A lower bound worked in full for ClF₂⁺, (4e, 4o)

The model geometry is C2v, with these bond lengths in Å: each Cl–F 1.57. Angle: F1–Cl–F2 103°. H is the Coulomb Hamiltonian of 4 electrons in the 4 natural orbitals of a ¹A₁ CASSCF/cc-pVDZ solution, with 15 inner orbitals (7 a₁, 1 a₂, 3 b₁, 4 b₂) kept full.

Orbitals (C2v labels; main atomic weights):
1 (a₁): σ(Cl–F); F 2p 56%, Cl 3p 41%
2 (b₂): σ(Cl–F); F 2p 68%, Cl 3p 29%
3 (a₁): σ*(Cl–F); Cl 3p 41%, F 2p 41%
4 (b₂): σ*(Cl–F); Cl 3p 54%, F 2p 32%, non-valence 10%

With E_pq = Σ_σ a†_pσ a_qσ, and leaving out the constant energy of the nuclei and inner orbitals, H = Σ h_pq E_pq + ½ Σ (pq|rs)(E_pq E_rs − δ_qr E_ps). The integrals below, rounded to whole millihartrees (mEh), define this finite model, whose lower bounds say nothing about the continuum. Those not related to them by permutation symmetry are zero.
h₁₁ = −2392, h₂₂ = −2441, h₃₃ = −1911, h₄₄ = −1806, h₁₃ = 25, h₂₄ = −17
(11|11) = 483, (22|22) = 508, (33|33) = 570, (44|44) = 550, (11|22) = 481, (11|33) = 514, (11|44) = 486, (22|33) = 513, (22|44) = 507, (33|44) = 527
(12|12) = 160, (13|13) = 131, (14|14) = 83, (23|23) = 113, (24|24) = 126, (34|34) = 144
(11|13) = 2, (11|24) = −19, (12|14) = −88, (12|23) = 108, (12|34) = −144, (13|22) = 39, (13|24) = −113, (13|33) = 6, (13|44) = 9, (14|23) = −95, (14|34) = 86, (22|24) = −30, (23|34) = −104, (24|33) = −29, (24|44) = 9

Enclose its lowest singlet energy E by a trial state and a certificate short enough to check.

Energy bounds are rounded outwards (lower ones down, upper ones up), and floors on eigenvalues and the certificate's constant are rounded down. Gaps come from the printed energies.

The determinant Φ with occupations |2200⟩ has E₀ = 2h₁₁ + 2h₂₂ + (11|11) + (22|22) + 4(11|22) − 2(12|12) = −7071. These orthogonal functions have its spin:
E₃₁²Φ/2, with coupling to Φ (13|13) = 131, lies −2h₁₁ + 2h₃₃ − (11|11) + (33|33) − 4(11|22) + 4(22|33) + 2(12|12) − 2(23|23) = 1271 above it
E₄₂²Φ/2, with coupling to Φ (24|24) = 126, lies −2h₂₂ + 2h₄₄ − (22|22) + (44|44) − 4(11|22) + 4(11|44) + 2(12|12) − 2(14|14) = 1486 above it
E₃₂E₄₁Φ, with squared norm 4 and coupling to Φ −2(13|24) + 4(14|23) = −154
E₃₂²Φ/2, with coupling to Φ (23|23) = 113
E₄₁²Φ/2, with coupling to Φ (14|14) = 83
On Φ and these, H − E₀ has the lower triangle [0; 131, 1271; 126, 0, 1486; −154, 514, 514, 5858; 113, 160, 144, −92, 1312; 83, 144, 160, −92, 0, 1411]. The coefficients 1, −0.1, −0.09, 0.04, −0.06, −0.03 give E ≤ −7071 − 41.5747/1.029 ≤ −7111.40. Full CI, which is numerically exact, gives E ≤ −7144.029, so the correlation energy E₀ − E is 73.029 mEh.

On 4 electrons, H is a sum over pairs of K = (h + h′)/3 + v, where h and h′ act on the pair's two electrons and v is their repulsion. A singlet has on average 3 singlet and 3 triplet pairs. Each costs at least K's lowest eigenvalue for its spin (the D condition). The normalized pair 11 has 2×(−2392)/3 + 483 = −1111.7, and 12 has (−2392 − 2441)/3 + 481 ± 160. Here are K's blocks, as rounded lower triangles, each with a floor on its eigenvalues that was proved by exact elimination.
Singlet 11, 13, 22, 24, 33, 44: [−1111.7; 14.6, −789.3; 160.0, 152.7, −1119.3; −124.5, −239.0, −50.4, −782.7; 131.0, 20.3, 113.0, −147.1, −704.0; 83.0, 121.6, 126.0, 4.7, 144.0, −654.0] ≥ −1316.7
Singlet 12, 14, 23, 34: [−970.0; −112.7, −830.3; 155.3, −257.0, −824.7; −208.0, 103.3, −138.7, −568.0] ≥ −1105.8
Triplet 12, 14, 23, 34: [−1290.0; 63.3, −996.3; 60.7, −31.0, −1050.7; −18.0, −68.7, −69.3, −856.0] ≥ −1319.7
Triplet 13, 24: [−1051.3; −49.0, −1034.7] ≥ −1092.8
So E ≥ −3×1316.7 − 3×1319.7 = −7909.2, a gap of 1048% of the correlation energy.

Holes give the Q condition. The full shell has the Fock elements F₁₁ = −2392 + 483 + 2×481 − 160 + 2×514 − 131 + 2×486 − 83 = 679, F₂₂ = −2441 + 508 + 2×481 − 160 + 2×513 − 113 + 2×507 − 126 = 670, F₃₃ = −1911 + 570 + 2×514 − 131 + 2×513 − 113 + 2×527 − 144 = 1379, F₄₄ = −1806 + 550 + 2×486 − 83 + 2×507 − 126 + 2×527 − 144 = 1431, F₁₃ = −65 and F₂₄ = 58, and the energy tr(h + F) = −4391. Its 4 holes have −F for h and the same repulsion, and form 3 singlet and 3 triplet pairs.
Singlet 11, 13, 22, 24, 33, 44: [30.3; 33.5, −41.0; 160.0, 152.7, 61.3; −124.5, −239.0, −69.8, −67.3; 131.0, 39.1, 113.0, −147.1, −349.3; 83.0, 121.6, 126.0, −14.6, 144.0, −404.0] ≥ −565.8
Singlet 12, 14, 23, 34: [191.3; −126.3, −134.3; 168.7, −257.0, −57.0; −208.0, 116.7, −152.3, −265.7] ≥ −373.5
Triplet 12, 14, 23, 34: [−128.7; 49.7, −300.3; 47.3, −31.0, −283.0; −18.0, −55.3, −55.7, −553.7] ≥ −577.9
Triplet 13, 24: [−303.0; −49.0, −319.3] ≥ −360.9
So E ≥ −4391 − 3×565.8 − 3×577.9 = −7822.1, a gap of 928%.

Subtracting squares first does better. Let γ_pq = ⟨E_pq⟩ and Γ_pq,rs = Σ_στ ⟨a†_pσ a†_qτ a_sτ a_rσ⟩ = Γ_qp,sr = Γ_rs,pq in a real state, so that ⟨H⟩ = Σ h_pq γ_pq + ½ Σ (pr|qs) Γ_pq,rs. ‖B‖² is ⟨B†B⟩ summed over any spin components, P†_pq = a†_p↑a†_q↓ + a†_q↑a†_p↓ (one term if p = q), and σ_pq = a†_p σ a_q with Pauli's matrices.
s₁ = ‖P†₁₂ + 0.69P†₂₃ − 0.51P†₁₄ − 0.17P†₃₄‖² = 3.5302 − 1.2601γ₁₁ − 1.4761γ₂₂ − 0.505γ₃₃ − 0.289γ₄₄ − 1.5534γ₁₃ + 1.2546γ₂₄ + Γ₁₂,₁₂ + Γ₁₂,₂₁ + 0.2601Γ₁₄,₁₄ + 0.2601Γ₁₄,₄₁ + 0.4761Γ₂₃,₂₃ + 0.4761Γ₂₃,₃₂ + 0.0289Γ₃₄,₃₄ + 0.0289Γ₃₄,₄₃ − 1.02Γ₁₂,₁₄ + 1.38Γ₁₂,₂₃ + 1.38Γ₁₂,₃₂ − 0.34Γ₁₂,₃₄ − 1.02Γ₁₂,₄₁ − 0.34Γ₁₂,₄₃ − 0.7038Γ₁₄,₂₃ − 0.7038Γ₁₄,₃₂ + 0.1734Γ₁₄,₃₄ + 0.1734Γ₁₄,₄₃ − 0.2346Γ₂₃,₃₄ − 0.2346Γ₂₃,₄₃
s₂ = ‖P†₂₂ + 0.88P†₁₁ + 0.18P†₃₃ + 0.16P†₄₄‖² = 1.8324 − 0.7744γ₁₁ − γ₂₂ − 0.0324γ₃₃ − 0.0256γ₄₄ + 0.3872Γ₁₁,₁₁ + 0.5Γ₂₂,₂₂ + 0.0162Γ₃₃,₃₃ + 0.0128Γ₄₄,₄₄ + 0.88Γ₁₁,₂₂ + 0.1584Γ₁₁,₃₃ + 0.1408Γ₁₁,₄₄ + 0.18Γ₂₂,₃₃ + 0.16Γ₂₂,₄₄ + 0.0288Γ₃₃,₄₄
s₃ = ‖P†₁₃ − 0.92P†₂₄ + 0.84P†₂₂ + 0.1P†₄₄‖² = 4.4084 − γ₁₁ − 1.552γ₂₂ − γ₃₃ − 0.8564γ₄₄ + 1.7296γ₂₄ + Γ₁₃,₁₃ + Γ₁₃,₃₁ + 0.3528Γ₂₂,₂₂ + 0.8464Γ₂₄,₂₄ + 0.8464Γ₂₄,₄₂ + 0.005Γ₄₄,₄₄ + 1.68Γ₁₃,₂₂ − 1.84Γ₁₃,₂₄ − 1.84Γ₁₃,₄₂ + 0.2Γ₁₃,₄₄ − 1.5456Γ₂₂,₂₄ + 0.084Γ₂₂,₄₄ − 0.184Γ₂₄,₄₄
s₄ = ‖P†₂₄ − 0.92P†₁₃ − 0.87P†₁₁ − 0.16P†₃₃‖² = 4.4753 − 1.6033γ₁₁ − γ₂₂ − 0.872γ₃₃ − γ₄₄ − 1.8952γ₁₃ + 0.37845Γ₁₁,₁₁ + 0.8464Γ₁₃,₁₃ + 0.8464Γ₁₃,₃₁ + Γ₂₄,₂₄ + Γ₂₄,₄₂ + 0.0128Γ₃₃,₃₃ + 1.6008Γ₁₁,₁₃ − 1.74Γ₁₁,₂₄ + 0.1392Γ₁₁,₃₃ − 1.84Γ₁₃,₂₄ + 0.2944Γ₁₃,₃₃ − 1.84Γ₁₃,₄₂ − 0.32Γ₂₄,₃₃
s₅ = ‖P†₂₃ − 0.97P†₁₂ − 0.59P†₁₄ + 0.16P†₃₄‖² = 4.6292 − 1.289γ₁₁ − 1.9409γ₂₂ − 1.0256γ₃₃ − 0.3737γ₄₄ + 2.1288γ₁₃ − 1.4646γ₂₄ + 0.9409Γ₁₂,₁₂ + 0.9409Γ₁₂,₂₁ + 0.3481Γ₁₄,₁₄ + 0.3481Γ₁₄,₄₁ + Γ₂₃,₂₃ + Γ₂₃,₃₂ + 0.0256Γ₃₄,₃₄ + 0.0256Γ₃₄,₄₃ + 1.1446Γ₁₂,₁₄ − 1.94Γ₁₂,₂₃ − 1.94Γ₁₂,₃₂ − 0.3104Γ₁₂,₃₄ + 1.1446Γ₁₂,₄₁ − 0.3104Γ₁₂,₄₃ − 1.18Γ₁₄,₂₃ − 1.18Γ₁₄,₃₂ − 0.1888Γ₁₄,₃₄ − 0.1888Γ₁₄,₄₃ + 0.32Γ₂₃,₃₄ + 0.32Γ₂₃,₄₃
s₆ = ‖σ₃₄ − 0.87σ₁₂ + 0.78σ₄₃ − 0.66σ₂₁‖² = 1.3068γ₁₁ + 2.2707γ₂₂ + 1.8252γ₃₃ + 3γ₄₄ − 2.385Γ₁₂,₁₂ − 1.1925Γ₁₂,₂₁ − 3.2168Γ₃₄,₃₄ − 1.6084Γ₃₄,₄₃ − 3.4452Γ₁₁,₂₂ + 2.6772Γ₁₃,₂₄ + 5.3544Γ₁₃,₄₂ + 2.7696Γ₁₄,₂₃ + 5.5392Γ₁₄,₃₂ − 4.68Γ₃₃,₄₄
s₇ = ‖E₁₃ − 0.8E₂₄ + 0.22E₃₁ − 0.21E₄₂‖² = 0.0484γ₁₁ + 0.0441γ₂₂ + γ₃₃ + 0.64γ₄₄ + 1.0484Γ₁₃,₃₁ + 0.6841Γ₂₄,₄₂ + 0.44Γ₁₁,₃₃ − 0.772Γ₁₂,₃₄ − 1.6924Γ₁₄,₃₂ + 0.336Γ₂₂,₄₄
s₈ = ‖E₁₄ + 0.3E₃₄ − 0.18E₂₁‖² = 0.0324γ₁₁ + 1.09γ₄₄ + 0.0324Γ₁₂,₂₁ + Γ₁₄,₄₁ + 0.09Γ₃₄,₄₃ − 0.36Γ₁₁,₂₄ − 0.108Γ₁₃,₂₄ + 0.6Γ₁₄,₄₃

In ⟨H⟩ − 225.7s₁ − 289s₂ − 112s₃ − 76s₄ − 64.3s₅ − 30.3s₆ − 44s₇ − 40.3s₈, these coefficients change:
constant: −3.5302×225.7 − 1.8324×289 − 4.4084×112 − 4.4753×76 − 4.6292×64.3 ≥ −2457.86
γ₁₁: −2392 + 1.2601×225.7 + 0.7744×289 + 112 + 1.6033×76 + 1.289×64.3 − 1.3068×30.3 − 0.0484×44 − 0.0324×40.3 ≈ −1610.09
γ₂₂: −2441 + 1.4761×225.7 + 289 + 1.552×112 + 76 + 1.9409×64.3 − 2.2707×30.3 − 0.0441×44 ≈ −1514.96
γ₃₃: −1911 + 0.505×225.7 + 0.0324×289 + 112 + 0.872×76 + 1.0256×64.3 − 1.8252×30.3 − 44 ≈ −1642.74
γ₄₄: −1806 + 0.289×225.7 + 0.0256×289 + 0.8564×112 + 76 + 0.3737×64.3 − 3×30.3 − 0.64×44 − 1.09×40.3 ≈ −1700.42
γ₁₃: 50 + 1.5534×225.7 + 1.8952×76 − 2.1288×64.3 ≈ 407.76
γ₂₄: −34 − 1.2546×225.7 − 1.7296×112 + 1.4646×64.3 ≈ −416.7
Γ₁₁,₁₁: 241.5 − 0.3872×289 − 0.37845×76 ≈ 100.84
Γ₁₂,₁₂: 481 − 225.7 − 0.9409×64.3 + 2.385×30.3 ≈ 267.07
Γ₁₂,₂₁: 160 − 225.7 − 0.9409×64.3 + 1.1925×30.3 − 0.0324×40.3 ≈ −91.37
Γ₁₃,₁₃: 514 − 112 − 0.8464×76 ≈ 337.67
Γ₁₃,₃₁: 131 − 112 − 0.8464×76 − 1.0484×44 ≈ −91.46
Γ₁₄,₁₄: 486 − 0.2601×225.7 − 0.3481×64.3 ≈ 404.91
Γ₁₄,₄₁: 83 − 0.2601×225.7 − 0.3481×64.3 − 40.3 ≈ −38.39
Γ₂₂,₂₂: 254 − 0.5×289 − 0.3528×112 ≈ 69.99
Γ₂₃,₂₃: 513 − 0.4761×225.7 − 64.3 ≈ 341.24
Γ₂₃,₃₂: 113 − 0.4761×225.7 − 64.3 ≈ −58.76
Γ₂₄,₂₄: 507 − 0.8464×112 − 76 ≈ 336.2
Γ₂₄,₄₂: 126 − 0.8464×112 − 76 − 0.6841×44 ≈ −74.9
Γ₃₃,₃₃: 285 − 0.0162×289 − 0.0128×76 ≈ 279.35
Γ₃₄,₃₄: 527 − 0.0289×225.7 − 0.0256×64.3 + 3.2168×30.3 ≈ 616.3
Γ₃₄,₄₃: 144 − 0.0289×225.7 − 0.0256×64.3 + 1.6084×30.3 − 0.09×40.3 ≈ 180.94
Γ₄₄,₄₄: 275 − 0.0128×289 − 0.005×112 ≈ 270.74
Γ₁₁,₁₃: 4 − 1.6008×76 ≈ −117.66
Γ₁₁,₂₂: 160 − 0.88×289 + 3.4452×30.3 ≈ 10.07
Γ₁₁,₂₄: −176 + 1.74×76 + 0.36×40.3 ≈ −29.25
Γ₁₁,₃₃: 131 − 0.1584×289 − 0.1392×76 − 0.44×44 ≈ 55.28
Γ₁₁,₄₄: 83 − 0.1408×289 ≈ 42.31
Γ₁₂,₁₄: −38 + 1.02×225.7 − 1.1446×64.3 ≈ 118.62
Γ₁₂,₂₃: 216 − 1.38×225.7 + 1.94×64.3 ≈ 29.28
Γ₁₂,₃₂: 78 − 1.38×225.7 + 1.94×64.3 ≈ −108.72
Γ₁₂,₃₄: −226 + 0.34×225.7 + 0.3104×64.3 + 0.772×44 ≈ −95.34
Γ₁₂,₄₁: −176 + 1.02×225.7 − 1.1446×64.3 ≈ −19.38
Γ₁₂,₄₃: −190 + 0.34×225.7 + 0.3104×64.3 ≈ −93.3
Γ₁₃,₂₂: 216 − 1.68×112 = 27.84
Γ₁₃,₂₄: −288 + 1.84×112 + 1.84×76 − 2.6772×30.3 + 0.108×40.3 ≈ −18.85
Γ₁₃,₃₃: 12 − 0.2944×76 ≈ −10.37
Γ₁₃,₄₂: −190 + 1.84×112 + 1.84×76 − 5.3544×30.3 ≈ −6.32
Γ₁₃,₄₄: 172 − 0.2×112 = 149.6
Γ₁₄,₂₃: −288 + 0.7038×225.7 + 1.18×64.3 − 2.7696×30.3 ≈ −137.2
Γ₁₄,₃₂: −226 + 0.7038×225.7 + 1.18×64.3 − 5.5392×30.3 + 1.6924×44 ≈ −84.65
Γ₁₄,₃₄: 18 − 0.1734×225.7 + 0.1888×64.3 ≈ −9
Γ₁₄,₄₃: 172 − 0.1734×225.7 + 0.1888×64.3 − 0.6×40.3 ≈ 120.82
Γ₂₂,₂₄: −60 + 1.5456×112 ≈ 113.11
Γ₂₂,₃₃: 113 − 0.18×289 = 60.98
Γ₂₂,₄₄: 126 − 0.16×289 − 0.084×112 − 0.336×44 ≈ 55.57
Γ₂₃,₃₄: −208 + 0.2346×225.7 − 0.32×64.3 ≈ −175.63
Γ₂₃,₄₃: −58 + 0.2346×225.7 − 0.32×64.3 ≈ −25.63
Γ₂₄,₃₃: −208 + 0.32×76 = −183.68
Γ₂₄,₄₄: 18 + 0.184×112 ≈ 38.61
Γ₃₃,₄₄: 144 − 0.0288×289 + 4.68×30.3 ≈ 277.48
Sharing each, unrounded, among its equal moments gives new integrals, and a new K.
Singlet 11, 13, 22, 24, 33, 44: [−871.72; 12.91, −838.06; 10.07, 19.69, −870.00; −20.68, −12.58, −18.24, −810.49; 55.28, 88.77, 60.98, −129.88, −536.47; 42.31, 105.78, 55.57, −70.92, 277.48, −592.13] ≥ −881.83
Singlet 12, 14, 23, 34: [−865.99; −19.83, −736.98; 28.24, −110.92, −770.08; −94.32, 123.87, −170.08, −317.15] ≥ −881.77
Triplet 12, 14, 23, 34: [−683.25; −0.45, −660.20; 1.04, −26.27, −652.57; −1.02, 3.05, −5.55, −679.02] ≥ −683.50
Triplet 13, 24: [−655.15; −6.26, −660.69] ≥ −664.78
So E ≥ −2457.86 − 3×881.83 − 3×683.50 = −7153.85, a gap of 13%, and with the short trial state −7153.85 ≤ E ≤ −7111.40.

What each square buys, with the weights optimized afresh each time:
square | E ≥ with those up to it | E ≥ with all but it
s₁ | −7508 | −7540
s₂ | −7307.6 | −7448
s₃ | −7256.2 | −7276.7
s₄ | −7216.0 | −7238.3
s₅ | −7200.5 | −7215.8
s₆ | −7175.3 | −7199.0
s₇ | −7157.1 | −7175.3
s₈ | −7153.3 | −7157.1

A semidefinite program over all squares of aa, a†a† and a†a (DQG) certifies −7144.784 (a gap of 1.0%, in 0.02 s). Adding T1 and T2′, the sums of two squares of cubic operators whose three-electron terms cancel, gives −7144.030 (exact but for rounding).